The head of the 2 ← 0 band of ²⁴Mg¹⁹F⁺

For the ¹Σ⁺ state of ²⁴Mg¹⁹F⁺, let ρ = r/(1.702 Å) > 0 be the scaled bond length and z = 1 − 1/ρ. At rotational quantum number J, in cm⁻¹,

H_J = 0.5489(−d²/dρ² + J(J + 1)/ρ²) + V, V = 308600z² − 284000z³ − 67000z⁴ − 308000z⁵ + 4000000z⁶.

The constant B = 0.5489 belongs to the reduced mass 10.601 u. V was fitted to CCSD(T)/def2-TZVPP energies from 1.49 to 2.07 Å (rms error 2 cm⁻¹ about its unrounded minimum) and made to keep a single well outside that range; the rounded numbers define H_J.

Its eigenvalues are E(v, J), v = 0, 1, …. The R branch has lines R(J) = E(2, J + 1) − E(0, J). Find a J at which they stop rising and turn back, and prove it. All claims are about this model, not about experiment.

Bounds, including derived ones, are rounded outwards (lower ones down, upper ones up). Widths come from the rounded bounds, not all of which are printed.

An uncertified grid solution has rotational constants B₀ = 0.546787 and B₂ = 0.538356. With m = J + 1 the lines are then near 1621.39 + 1.085143m − 0.008431m², highest at J ≈ 63.4. The centrifugal term −4Dm³, with D = 0.5489²/308600 = 9.76×10⁻⁷, moves this to 60.7, and the grid's own lines peak at J = 61. A proof needs opposite signs for

R(61) − R(60) = E(2, 62) − E(2, 61) − E(0, 61) + E(0, 60),
R(62) − R(61) = E(2, 63) − E(2, 62) − E(0, 62) + E(0, 61).

Upper bounds alone decide neither. Sharp lower bounds up to v = 2 need a rough one on v = 3. Sturm's theorem gives V ≥ 241000z² on z < 1. This Kratzer potential has the exact levels 241000·(1 − g/n²), with g = 241000/0.5489 = 439059.938 and n = v + ½ + √(g + (J + ½)²). Hence E(3, 60) ≥ 4487.2 (n = 668.872218), E(3, 61) ≥ 4552 (n = 668.963889), E(3, 62) ≥ 4617.9 (n = 669.057051) and E(3, 63) ≥ 4684.7 (n = 669.151702).

At J = 62, the 3 functions ρ^(740.2 + k) exp(−730ρ), k = 0, 1, 2, have Ritz values θ = 2531.590, 3330.143, 4120.659, rounded up. The residuals (H − θᵢ)φᵢ of the Ritz vectors have the Gram matrix

G ≈ [146.84, −56.898, 25.210; −56.898, 598.89, −236.86; 25.210, −236.86, 1443.5].

The distances to 4617.9 are d = 2086.3, 1287.8, 497.24. Lehmann's lower bounds are the eigenvalues of the matrix form of Temple's formula,

θᵢδᵢⱼ − Gᵢⱼ/√(dᵢdⱼ) ≈ [2531.520, 0.035, −0.025; 0.035, 3329.677, 0.296; −0.025, 0.296, 4117.755],

namely E(0, 62) ≥ 2531.519, E(1, 62) ≥ 3329.677 and E(2, 62) ≥ 4117.755.

The table's first two rows take their upper bounds from ρ^740.2 to ρ^742.2, times exp(−730ρ), and each later row adds one power at either end. Widths of enclosures are relative to 2B = 1.0978, the spacing of lines near the band's origin. Bounds that are not printed are kept to 7 decimals. Lehmann's times leave out optimizing the Kratzer potential and the exponents.

lower bounds | width of E(0, 62) | width of E(2, 62) | R(61) − R(60) | R(62) − R(61) | time
Kratzer | 4360% | 19200% | [−259, 259] | [−259, 259] | 300 ms
Lehmann, 3 functions | 6.5% | 265% | [−3.1, 3.0] | [−3.1, 3.1] | 20 ms
Lehmann, 5 functions | 0.0051% | 254% | [−2.8, 2.9] | [−2.8, 2.8] | 30 ms
Lehmann, 7 functions | 0.00016% | 0.29% | [0.0050, 0.0116] | [−0.0131, −0.0065] | 30 ms
Lehmann, 9 functions | 9.1×10⁻⁶% | 0.0033% | [0.008231, 0.008296] | [−0.009882, −0.009798] | 40 ms
Lehmann, 11 functions | 9.1×10⁻⁶% | 0.00016% | [0.0082649, 0.0082686] | [−0.0098375, −0.0098338] | 50 ms

Both signs are first decided with 7 functions. The last row gives

J | E(0, J) | E(2, J + 1) | R(J)
60 | [2398.8350651, 2398.8350652] | [4054.2333620, 4054.2333637] | [1655.3982968, 1655.3982986]
61 | [2464.6581694, 2464.6581695] | [4120.0647330, 4120.0647348] | [1655.4065635, 1655.4065654]
62 | [2531.5306242, 2531.5306243] | [4186.9273522, 4186.9273539] | [1655.3967279, 1655.3967297]

So the R branch of ²⁴Mg¹⁹F⁺ turns back at J = 61, about 34.0 cm⁻¹ above the band's origin. The rigid estimate 63.4 is 2 lines too late, and the corrected one, 60.7, names the right line.

Gaps and ratios use the printed bounds unless stated. Intermediate decimals and uncertified values are each rounded from full precision, but the formula for the lines and both estimates of J use the printed constants.